Making a bootstrap see the offset charge of a loop of three Josephson junctions

Superconducting islands 1 and 2 and the ground, 0, are joined by the junctions 1–0 (two pairs at a time), 1–2 (flux phase π) and 2–0. A junction of the default area, 1, has capacitance C and Josephson energy 2, in units of e²/2C. H = 4(n − g)ᵀc⁻¹(n − g) + V, where c is the capacitance matrix in units of C, nⱼ = −i ∂/∂φⱼ counts Cooper pairs, with no cut-off, the offset charges are g = (0.4, 0.75), and
  V = −2 cos φ₂ − 2 cos 2φ₁ + 2 cos(φ₁ − φ₂).
Bound the ground energy E₀.

Bounds, including those on ε and the shift, are rounded outwards (lower ones down, upper ones up). Gaps and percentages come from the printed numbers.

Here c = [2, −1; −1, 2], so the charging energy at g = 0 is (8n₁² + 8n₁n₂ + 8n₂²)/3. With the offsets it is (400n₁² + 400n₁n₂ + 400n₂² − 620n₁ − 760n₂ + 409)/150. With uⱼ = exp(iφⱼ), n − g has the same commutators as n, so squares alone can't prove more than the ground energy at g = 0. But charges are integers, which makes each of these products P nonnegative:
  n₁(n₁ − 1), n₂(n₂ − 1), (n₁ + n₂ − 1)(n₁ + n₂ − 2), (n₁ − n₂)(n₁ − n₂ + 1)

The bound that ignores the offset is min ε, where ε is the local energy of any exp F at g = 0. Take
  F = 0.43 cos φ₂ + 0.17 cos 2φ₁ − 0.43 cos(φ₁ − φ₂)
  ∂₁F = −0.34 sin 2φ₁ + 0.43 sin(φ₁ − φ₂)
  ∂₂F = −0.43 sin φ₂ − 0.43 sin(φ₁ − φ₂)
  ε = (−4854 + 1849 cos φ₁ − 6400 cos φ₂ − 1400 cos 2φ₁ + 1462 cos(φ₁ + φ₂) + 6400 cos(φ₁ − φ₂) + 1849 cos 2φ₂ + 1462 cos(2φ₁ + φ₂) − 1462 cos(2φ₁ − φ₂) − 1849 cos(φ₁ − 2φ₂) + 1156 cos 4φ₁ − 1462 cos(3φ₁ − φ₂) + 1849 cos(2φ₁ − 2φ₂))/7500
A sum of squares proves ε ≥ −2.34, so E₀ ≥ −2.34. With more harmonics,
  F = −0.27 cos φ₁ + 0.55 cos φ₂ + 0.12 cos 2φ₁ − 0.55 cos(φ₁ − φ₂) − 0.02 cos 2φ₂ + 0.01 cos(φ₁ − 2φ₂) − 0.02 cos(2φ₁ − 2φ₂)
  ε = (−7390 − 1055 cos φ₁ − 4880 cos φ₂ − 4687 cos 2φ₁ − 385 cos(φ₁ + φ₂) + 4880 cos(φ₁ − φ₂) + 1521 cos 2φ₂ − 1296 cos 3φ₁ + 1320 cos(2φ₁ + φ₂) + 385 cos(2φ₁ − φ₂) + 108 cos(φ₁ + 2φ₂) − 2641 cos(φ₁ − 2φ₂) − 440 cos 3φ₂ + 576 cos 4φ₁ − 1320 cos(3φ₁ − φ₂) − 96 cos(2φ₁ + 2φ₂) + 1521 cos(2φ₁ − 2φ₂) + 385 cos(φ₁ − 3φ₂) + 16 cos 4φ₂ + 108 cos(3φ₁ − 2φ₂) − 385 cos(2φ₁ − 3φ₂) − 12 cos(φ₁ − 4φ₂) − 96 cos(4φ₁ − 2φ₂) + 440 cos(3φ₁ − 3φ₂) + 19 cos(2φ₁ − 4φ₂) − 12 cos(3φ₁ − 4φ₂) + 16 cos(4φ₁ − 4φ₂))/7500
Now ε ≥ −1.97, so E₀ ≥ −1.97. On the charge states (0, 0), (0, 1), (0, 2), (1, 0), (1, 1),
  H = [409/150, −1, 0, 0, 0; −1, 49/150, −1, 1, 0; 0, −1, 3.26, 0, 1; 0, 1, 0, 1.26, −1; 0, 0, 1, −1, 229/150],
and the vector (0.27, 1, 0.33, −0.64, −0.4) gives E₀ ≤ −0.92.

Level L imposes ⟨O†O⟩ ≥ 0 on products of up to L of V's exponentials, or up to L − 1 and one charge, and ⟨O†PO⟩ ≥ 0 on products of up to L − 1. The duals are checked exactly. The gap is the distance to the best upper bound, relative to the shift E₀(g) − E₀(0) ≈ 0.0649.

L | free moments | lower bound without P | with P | gap | seconds
1 | 23 | −2.417 | −2.417 | 14 | 0.04
2 | 138 | −1.61694 | −1.58365 | 0.89 | 0.9

A trial state with all |nⱼ| ≤ 15 gives E₀ ≤ −1.526. At g = 0, the last bound without P and a similar trial state put E₀(0) in [−1.61694, −1.59150], so the shift lies in [0.0078, 0.0910]. At level 2 the heaviest term with P is about 0.69 O†PO, with P = n₁(n₁ − 1) and O ≈ 1 + 0.2u₂ − 0.2u₂⁻¹ − 0.1u₁² + 0.1u₁u₂⁻¹ + 0.3u₁⁻¹u₂, rounded to tenths and without any smaller terms.

kept at level 2 (selected cases) | lower bound | part of the full gain
no P | −1.61694 | 0%
only ⟨P⟩ ≥ 0 | −1.61694 | 0%
only single islands' P | −1.58462 | 97.1%
only P = n₁(n₁ − 1) | −1.58634 | 91.9%
only P = n₂(n₂ − 1) | −1.60835 | 25.8%
only P = (n₁ + n₂ − 1)(n₁ + n₂ − 2) | −1.61378 | 9.5%
everything | −1.58365 | 100%

The last optimum without P has ⟨n⟩ = g, and its least ⟨P⟩ is ⟨n₁(n₁ − 1)⟩ = 0.096, so ⟨P⟩ ≥ 0 by itself doesn't exclude it.

As the first offset varies, with the products P shifted to follow it:

g₁ | E₀, from level 2 and a trial state
0 | [−1.600, −1.557]
0.2 | [−1.605, −1.564]
0.6 | [−1.569, −1.494]
0.8 | [−1.579, −1.515]